A waveguide of width 3 with one bulge

x | 0 | 1 | 3 | 5 | 8 | 14 | 15 | 17
ceiling | 3 | 0 | 4 | 4 | 2 | 2 | 3 | 4
floor | 0 | −1 | 0 | 0 | 1 | 1 | 0 | 1

Two hard walls run straight between these heights, and level beyond them. Bound the eigenvalues λₙ of −∇² below the continuum.

Bounds are rounded outwards (lower ones down, upper ones up).

The continuum's edge is π²/9 = 1.096623. A cross-section of width w costs at least V = π²/w², so the lowest level of −f″ + Vf is a lower bound. Trial states f(x) times the local transverse ground state instead see W = V + (π²(a² + ab + b²)/3 + (a − b)²/4)/w², where a and b are the floor's and ceiling's slopes. So every level of −f″ + Wf is an upper bound (Born–Huang).

x | w | a, b | Ww²
0 to 1 | 3 to 1 | −1, −3 | 16π²/3 + 1 = 53.64
1 to 3 | 1 to 4 | 1/2, 2 | 11π²/4 + 9/16 = 27.70
3 to 5 | 4 | 0, 0 | π² = 9.870
5 to 8 | 4 to 1 | 1/3, −2/3 | 10π²/9 + 1/4 = 11.22
8 to 14 | 1 | 0, 0 | π² = 9.870
14 to 15 | 1 to 3 | −1, 1 | 4π²/3 + 1 = 14.16
15 to 17 | 3 | 1/2, 1/2 | 5π²/4 = 12.34

At the energy edge − κ², the solution that decays on the left starts with f′/f = κ. By Sturm, a level lies lower exactly if f has a node or ends with f′/f < −κ. In unit steps, integrate with each step's least V at κ = 0.5, and with its largest W at κ = 0. The integration carries unrounded values.

to x | w there | least V | f′/f | largest W | f′/f
1 | 1 | 1.097 | 0.500 | 53.638 | 7.2
2 | 5/2 | 1.579 | 0.778 | 27.704 | 5.2
3 | 4 | 0.617 | 0.287 | 4.433 | 1.872
4 | 4 | 0.617 | 0.029 | 0.617 | 0.400
5 | 4 | 0.617 | −0.214 | 0.617 | −0.118
6 | 3 | 0.617 | −0.602 | 1.246 | 0.028
7 | 2 | 1.097 | −0.837 | 2.804 | 1.135
8 | 1 | 2.467 | 0.573 | 11.216 | 3.176
9 | 1 | 9.870 | 2.994 | 9.870 | 2.962
10 | 1 | 9.870 | 3.004 | 9.870 | 2.962
11 | 1 | 9.870 | 3.004 | 9.870 | 2.962
12 | 1 | 9.870 | 3.004 | 9.870 | 2.962
13 | 1 | 9.870 | 3.004 | 9.870 | 2.962
14 | 1 | 9.870 | 3.004 | 9.870 | 2.962
15 | 3 | 1.097 | 0.857 | 14.159 | 3.614
16 | 3 | 1.097 | 0.607 | 1.371 | 0.896
17 | 3 | 1.097 | 0.537 | 1.371 | 0.630

The first ends above −0.5 with no node, so no level is below 0.8466. The second fails to show binding. These and finer steps give these levels, where with V only the first is a bound:

step | levels with V | with W
1 | 0.8574 | unbound
1/4 | 0.9450 | unbound
1/32 | 0.9733 | unbound

Neumann cuts at x = 0 and 17 leave level 1 at or above 1.098, so no level lies below the edge. The stepped V also has one spurious level.